A lower bound worked in full for HBeBH, (3e, 4o)

The model geometry is linear, with these bond lengths in Å: Be–B 1.81; Be–H1 1.34; B–H2 1.20. H is the Coulomb Hamiltonian of 3 electrons in the 4 natural orbitals of a ²B₁ CASSCF/cc-pVDZ solution, with 4 inner orbitals (4 a₁) kept full.

Orbitals (C2v labels; main atomic weights; outer means beyond the valence shells):
1 (a₁): σ(B–H2); H2 1s 48%, B 2p 33%
2 (b₁): B 2pπ
3 (a₁): σ*(B–H2); H2 1s 51%, B 2p 24%
4 (b₂): partly outer π

With E_pq = Σ_σ a†_pσ a_qσ, and leaving out the constant energy of the nuclei and inner orbitals, H = Σ h_pq E_pq + ½ Σ (pq|rs)(E_pq E_rs − δ_qr E_ps). The integrals below, rounded to whole millihartrees (mEh), define this finite model, whose lower bounds say nothing about the continuum. Those not related to them by permutation symmetry are zero.
h₁₁ = −1556, h₂₂ = −967, h₃₃ = −769, h₄₄ = −766, h₁₃ = 3
(11|11) = 632, (22|22) = 382, (33|33) = 642, (44|44) = 568, (11|22) = 351, (11|33) = 612, (11|44) = 565, (22|33) = 360, (22|44) = 349, (33|44) = 541
(12|12) = 25, (13|13) = 147, (14|14) = 107, (23|23) = 23, (24|24) = 10, (34|34) = 41
(11|13) = 47, (12|23) = −21, (13|22) = −60, (13|33) = 67, (13|44) = 8, (14|34) = −11

Enclose its lowest doublet energy E by a trial state and a certificate short enough to check.

Energy bounds are rounded outwards (lower ones down, upper ones up), and floors on eigenvalues and the certificate's constant are rounded down. Gaps come from the printed energies.

The determinant Φ with occupations |2100⟩ has E₀ = 2h₁₁ + h₂₂ + (11|11) + 2(11|22) − (12|12) = −2770. These orthogonal functions have its spin:
E₃₁²Φ/2, with coupling to Φ (13|13) = 147, lies −2h₁₁ + 2h₃₃ − (11|11) + (33|33) − 2(11|22) + 2(22|33) + (12|12) − (23|23) = 1604 above it
E₄₁²Φ/2, with coupling to Φ (14|14) = 107, lies −2h₁₁ + 2h₄₄ − (11|11) + (44|44) − 2(11|22) + 2(22|44) + (12|12) − (24|24) = 1527 above it
E₃₂E₂₁Φ, with squared norm 2 and coupling to Φ h₁₃ + (11|13) + (12|23) + (13|22) = −31
On Φ and these, H − E₀ has the lower triangle [0; 147, 1604; 107, 41, 1527; −31, 52, −11, 1476]. The coefficients 1, −0.09, −0.07, 0.02 give E ≤ −2770 − 21.2547/1.0138 ≤ −2790.96. Full CI, which is numerically exact, gives E ≤ −2791.313, so the correlation energy E₀ − E is 21.313 mEh.

On 3 electrons, H is a sum over pairs of K = (h + h′)/2 + v, where h and h′ act on the pair's two electrons and v is their repulsion. A doublet has on average 1.5 singlet and 1.5 triplet pairs. Each costs at least K's lowest eigenvalue for its spin (the D condition). The normalized pair 11 has 2×(−1556)/2 + 632 = −924.0, and 12 has (−1556 − 967)/2 + 351 ± 25. Here are K's blocks, as rounded lower triangles, each with a floor on its eigenvalues that was proved by exact elimination.
Singlet 11, 13, 22, 33, 44: [−924.0; 68.6, −403.5; 25.0, −29.7, −585.0; 147.0, 96.9, 23.0, −127.0; 107.0, −15.6, 10.0, 41.0, −198.0] ≥ −969.4
Singlet 12, 23: [−885.5; −79.5, −485.0] ≥ −900.8
Singlet 14, 34: [−489.0; −1.5, −185.5] ≥ −489.1
Singlet 24: −507.5
Triplet 12, 23: [−935.5; 37.5, −531.0] ≥ −939.0
Triplet 13: −697.5
Triplet 14, 34: [−703.0; 20.5, −267.5] ≥ −704.0
Triplet 24: −527.5
So E ≥ −1.5×969.4 − 1.5×939.0 = −2862.6, a gap of 334% of the correlation energy.

Holes give the Q condition. The full shell has the Fock elements F₁₁ = −1556 + 632 + 2×351 − 25 + 2×612 − 147 + 2×565 − 107 = 1853, F₂₂ = −967 + 382 + 2×351 − 25 + 2×360 − 23 + 2×349 − 10 = 1477, F₃₃ = −769 + 642 + 2×612 − 147 + 2×360 − 23 + 2×541 − 41 = 2688, F₄₄ = −766 + 568 + 2×565 − 107 + 2×349 − 10 + 2×541 − 41 = 2554 and F₁₃ = 45, and the energy tr(h + F) = 4514. Its 5 holes have −F for h and the same repulsion, and form 4 singlet and 6 triplet pairs.
Singlet 11, 13, 22, 33, 44: [−294.5; 50.6, −376.3; 25.0, −29.7, −356.5; 147.0, 78.8, 23.0, −702.0; 107.0, −15.6, 10.0, 41.0, −709.0] ≥ −764.3
Singlet 12, 23: [−456.5; −92.3, −658.3] ≥ −694.2
Singlet 14, 34: [−429.8; −14.3, −728.5] ≥ −729.2
Singlet 24: at least −648.8
Triplet 12, 23: [−506.5; 50.3, −704.3] ≥ −716.4
Triplet 13: at least −670.3
Triplet 14, 34: [−643.8; 7.8, −810.5] ≥ −810.9
Triplet 24: at least −668.8
So E ≥ 4514 − 4×764.3 − 6×810.9 = −3408.6, a gap of 2896%.

Subtracting squares first does better. Let γ_pq = ⟨E_pq⟩ and Γ_pq,rs = Σ_στ ⟨a†_pσ a†_qτ a_sτ a_rσ⟩ = Γ_qp,sr = Γ_rs,pq in a real state, so that ⟨H⟩ = Σ h_pq γ_pq + ½ Σ (pr|qs) Γ_pq,rs. ‖B‖² is ⟨B†B⟩ summed over any spin components, P†_pq = a†_p↑a†_q↓ + a†_q↑a†_p↓ (one term if p = q), and σ_pq = a†_p σ a_q with Pauli's matrices.
s₁ = ‖σ₁₃ − 0.25σ₁₁ − 0.09σ₃₁ + 0.06σ₂₂‖² = 0.2118γ₁₁ + 0.0108γ₂₂ + 3γ₃₃ − 1.5γ₁₃ − 0.1875Γ₁₁,₁₁ + 0.03Γ₁₂,₁₂ + 0.06Γ₁₂,₂₁ − 2.0162Γ₁₃,₁₃ − 1.0081Γ₁₃,₃₁ − 0.0108Γ₂₂,₂₂ + 1.365Γ₁₁,₁₃ + 0.54Γ₁₁,₃₃ − 0.2184Γ₁₂,₂₃ − 0.1092Γ₁₂,₃₂
s₂ = ‖σ₁₄ − 0.13σ₃₄ − 0.07σ₄₁‖² = 0.0147γ₁₁ + 3.0507γ₄₄ − 2.0098Γ₁₄,₁₄ − 1.0049Γ₁₄,₄₁ − 0.0338Γ₃₄,₃₄ − 0.0169Γ₃₄,₄₃ + 0.42Γ₁₁,₄₄ − 0.0546Γ₁₃,₄₄ + 0.52Γ₁₄,₃₄ + 0.26Γ₁₄,₄₃
s₃ = ‖σ₁₁ + 0.25σ₁₃ + 0.02σ₂₂ − 0.02σ₃₁‖² = 3.0012γ₁₁ + 0.0012γ₂₂ + 0.1875γ₃₃ + 1.5γ₁₃ − 3Γ₁₁,₁₁ − 0.04Γ₁₂,₁₂ − 0.08Γ₁₂,₂₁ − 0.1258Γ₁₃,₁₃ − 0.0629Γ₁₃,₃₁ − 0.0012Γ₂₂,₂₂ − 1.38Γ₁₁,₁₃ + 0.03Γ₁₁,₃₃ − 0.0184Γ₁₂,₂₃ − 0.0092Γ₁₂,₃₂
s₄ = ‖P†₁₁ + 0.09P†₃₃ + 0.07P†₄₄ + 0.05P†₂₂‖² = 1.0155 − γ₁₁ − 0.0025γ₂₂ − 0.0081γ₃₃ − 0.0049γ₄₄ + 0.5Γ₁₁,₁₁ + 0.00125Γ₂₂,₂₂ + 0.00405Γ₃₃,₃₃ + 0.00245Γ₄₄,₄₄ + 0.05Γ₁₁,₂₂ + 0.09Γ₁₁,₃₃ + 0.07Γ₁₁,₄₄ + 0.0045Γ₂₂,₃₃ + 0.0035Γ₂₂,₄₄ + 0.0063Γ₃₃,₄₄

In ⟨H⟩ − 172.2s₁ − 163.8s₂ − 45.9s₃ − 445.3s₄, these coefficients change:
constant: −1.0155×445.3 ≥ −452.21
γ₁₁: −1556 − 0.2118×172.2 − 0.0147×163.8 − 3.0012×45.9 + 445.3 ≈ −1287.33
γ₂₂: −967 − 0.0108×172.2 − 0.0012×45.9 + 0.0025×445.3 ≈ −967.8
γ₃₃: −769 − 3×172.2 − 0.1875×45.9 + 0.0081×445.3 ≈ −1290.6
γ₄₄: −766 − 3.0507×163.8 + 0.0049×445.3 ≈ −1263.52
γ₁₃: 6 + 1.5×172.2 − 1.5×45.9 = 195.45
Γ₁₁,₁₁: 316 + 0.1875×172.2 + 3×45.9 − 0.5×445.3 ≈ 263.34
Γ₁₂,₁₂: 351 − 0.03×172.2 + 0.04×45.9 = 347.67
Γ₁₂,₂₁: 25 − 0.06×172.2 + 0.08×45.9 = 18.34
Γ₁₃,₁₃: 612 + 2.0162×172.2 + 0.1258×45.9 ≈ 964.96
Γ₁₃,₃₁: 147 + 1.0081×172.2 + 0.0629×45.9 ≈ 323.48
Γ₁₄,₁₄: 565 + 2.0098×163.8 ≈ 894.21
Γ₁₄,₄₁: 107 + 1.0049×163.8 ≈ 271.6
Γ₂₂,₂₂: 191 + 0.0108×172.2 + 0.0012×45.9 − 0.00125×445.3 ≈ 192.36
Γ₃₃,₃₃: 321 − 0.00405×445.3 ≈ 319.2
Γ₃₄,₃₄: 541 + 0.0338×163.8 ≈ 546.54
Γ₃₄,₄₃: 41 + 0.0169×163.8 ≈ 43.77
Γ₄₄,₄₄: 284 − 0.00245×445.3 ≈ 282.91
Γ₁₁,₁₃: 94 − 1.365×172.2 + 1.38×45.9 ≈ −77.71
Γ₁₁,₂₂: 25 − 0.05×445.3 ≈ 2.74
Γ₁₁,₃₃: 147 − 0.54×172.2 − 0.03×45.9 − 0.09×445.3 ≈ 12.56
Γ₁₁,₄₄: 107 − 0.42×163.8 − 0.07×445.3 ≈ 7.03
Γ₁₂,₂₃: −42 + 0.2184×172.2 + 0.0184×45.9 ≈ −3.55
Γ₁₂,₃₂: −120 + 0.1092×172.2 + 0.0092×45.9 ≈ −100.77
Γ₁₃,₄₄: −22 + 0.0546×163.8 ≈ −13.06
Γ₁₄,₃₄: 16 − 0.52×163.8 ≈ −69.18
Γ₁₄,₄₃: −22 − 0.26×163.8 ≈ −64.59
Γ₂₂,₃₃: 23 − 0.0045×445.3 ≈ 21
Γ₂₂,₄₄: 10 − 0.0035×445.3 ≈ 8.44
Γ₃₃,₄₄: 41 − 0.0063×445.3 ≈ 38.19
Sharing each, unrounded, among its equal moments gives new integrals, and a new K.
Singlet 11, 13, 22, 33, 44: [−760.66; 14.15, −0.52; 2.74, −29.70, −583.09; 12.56, 163.85, 21.00, −652.21; 7.03, −9.23, 8.44, 38.19, −697.70] ≥ −762.24
Singlet 12, 23: [−761.56; −3.30, −746.20] ≥ −762.24
Singlet 14, 34: [−109.62; −18.02, −686.76] ≥ −687.33
Singlet 24: at least −756.67
Triplet 12, 23: [−798.24; −0.25, −792.20] ≥ −798.26
Triplet 13: at least −647.49
Triplet 14, 34: [−652.83; 46.57, −774.29] ≥ −790.10
Triplet 24: at least −776.67
So E ≥ −452.21 − 1.5×762.24 − 1.5×798.26 = −2792.96, a gap of 7.7%, and with the short trial state −2792.96 ≤ E ≤ −2790.96.

What each square buys, with the weights optimized afresh each time:
square | E ≥ with those up to it | E ≥ with all but it
s₁ | −2811.6 | −2827.8
s₂ | −2802.1 | −2797.3
s₃ | −2801.4 | −2802.1
s₄ | −2793.0 | −2801.4

A semidefinite program over all squares of aa, a†a† and a†a (DQG) certifies −2792.081 (a gap of 3.6%, in 0.04 s). Adding T1 and T2′, the sums of two squares of cubic operators whose three-electron terms cancel, gives −2791.314 (exact but for rounding).